Four spin-½ fermions on a ring with a well

Four spin-½ fermions (ħ = m = 1) move in the continuum on a ring of circumference 12, with −6 ≤ x ≤ 6, in the potential v(x) = −0.5χ[−0.5, 0.5], where χ is 1 on its interval and 0 elsewhere. They have the Gaussian repulsion w(r) = 0.5 exp(−r²) along the chord r = (12/π)|sin(πΔx/12)|. E is the lowest singlet without flux. What does a flux Φ of half a quantum do?

Bounds, including those on one-particle levels, are rounded outwards (lower ones down, upper ones up). Gaps come from the printed numbers.

The lowest one-particle levels are:
Φ | orbital | free wavenumber | energy to first order in v | certified at least
0 | 1 | 0 | 0 − 0.042 | −0.097
0 | 2, 3 | ±(1/6)π | 0.137 − 0.042 ± 0.040 | 0.073, 0.135
0 | 4, 5 | ±(1/3)π | 0.548 − 0.042 ± 0.034 | 0.482, 0.540
½ | 1, 2 | ±(1/12)π | 0.034 − 0.042 ± 0.041 | −0.093, 0.033
½ | 3, 4 | ±(1/4)π | 0.308 − 0.042 ± 0.038 | 0.242, 0.303
Dropping w gives E ≥ −2 × 0.097 + 2 × 0.073 = −0.048.

A preliminary trial state gives E ≤ 0.28. Bazley's inequality w ≥ P[P(w + c)⁻¹P]⁻¹P − c holds for any projection P and shift c > 0. If P keeps the orbital products with energy under the cutoff 0.28 + 6c, all others stay at or above 0.28, and a finite matrix gives the bound. Projected singly, the pairs in the orbitals (1,1,2,2), even or odd under exchange, would trade means for harmonic means:
pair | number | ⟨w⟩ | 1/⟨1/(w + 0.02)⟩ − 0.02
(1,1) even | 1 | 0.162 | 0.026
(1,2) odd | 3 | 0.0397 − 0.0359 ≈ 0.0038 | 0.0009
(1,2) even | 1 | 0.0397 + 0.0359 ≈ 0.0756 | 0.0071
(2,2) even | 1 | 0.125 | 0.017
First order is about −0.048 + 0.162 + 3 × 0.0038 + 0.0756 + 0.125 ≈ 0.326. The cutoff 0.4 keeps six singlets and gives 0.046. The best trial state's main configurations in the first eight orbitals have these uncertified weights.
orbitals | energy | in that matrix's lowest state | in the best trial state
(1,1,2,2) | −2 × 0.097 + 2 × 0.073 = −0.048 | 0.9954 | 0.8931
(1,1,3,3) | −2 × 0.097 + 2 × 0.135 = 0.076 | 0.0036 | 0.0455
(1,2,2,4) | −0.097 + 2 × 0.073 + 0.482 = 0.531 | left out | 0.0135
(1,1,3,5) | −2 × 0.097 + 0.135 + 0.540 = 0.481 | left out | 0.0122
(2,2,3,3) | 2 × 0.073 + 2 × 0.135 = 0.416 | left out | 0.0076
(1,2,3,3) | −0.097 + 0.073 + 2 × 0.135 = 0.246 | 0.0009 | 0.0053
(1,2,3,5) | −0.097 + 0.073 + 0.135 + 0.540 = 0.651 | left out | 0.0032
all others | – | 0.0001 | 0.0196

Rayleigh–Ritz gives upper bounds, and gaps are relative to w's effect, 0.318.
c | cutoff | states | lower | upper | gap | time
0.02 | 0.4 | 6 | 0.04 | 0.32 | 88% | 30 ms
0.1 | 0.88 | 23 | 0.17 | 0.29 | 38% | 30 ms
0.2 | 1.48 | 59 | 0.224 | 0.279 | 17% | 40 ms
0.5 | 3.28 | 249 | 0.261 | 0.272 | 3.5% | 80 ms
1 | 6.28 | 915 | 0.26956 | 0.27046 | 0.28% | 0.45 s
At the fixed cutoff 3.28, c = 0.025 gives 0.2168, c = 0.25 gives 0.2551, c = 0.5 gives 0.2618 and c = 0.55 gives only the omitted states' 3.28 − 6 × 0.55 = −0.02. Altogether 0.26956 ≤ E ≤ 0.27046.

The same method encloses the other states.
state | bound without w | main orbitals and weight | lower | upper | minus E
lowest triplet at Φ = 0 | 0.014 | (1,1,2,3), 94% | 0.26553 | 0.26644 | [−0.00493, −0.00312]
lowest quintet at Φ = 0 | 0.593 | (1,2,3,4), over 99% | 0.678066 | 0.678111 | [0.407606, 0.408551]
lowest singlet at Φ = ½ | −0.120 | (1,1,2,2), 93% | 0.17500 | 0.17574 | [−0.09546, −0.09382]
lowest triplet at Φ = ½ | 0.089 | (1,1,2,3), 95% | 0.3433 | 0.3444 | [0.07284, 0.07484]
lowest quintet at Φ = ½ | 0.485 | (1,2,3,4), over 99% | 0.573981 | 0.574029 | [0.303521, 0.304469]
The flux lowers the ground state by between 0.08979 and 0.09144. The ground state is a triplet at Φ = 0 and a singlet at Φ = ½.

Other repulsions give:
w | ground state at Φ = 0 | at Φ = ½ | shift
0.05 exp(−r²) | singlet [−0.00884, −0.00874] | singlet [−0.08345, −0.08334] | [−0.07471, −0.07450]
0.125 exp(−r²) | singlet [0.04367, 0.04412] | singlet [−0.03482, −0.03438] | [−0.07894, −0.07805]
0.25 exp(−r²) | singlet [0.1248, 0.1263] | singlet [0.0405, 0.0419] | [−0.0858, −0.0829]
0.75 exp(−r²) | triplet [0.3628, 0.3672] | singlet [0.2861, 0.2897] | [−0.0811, −0.0731]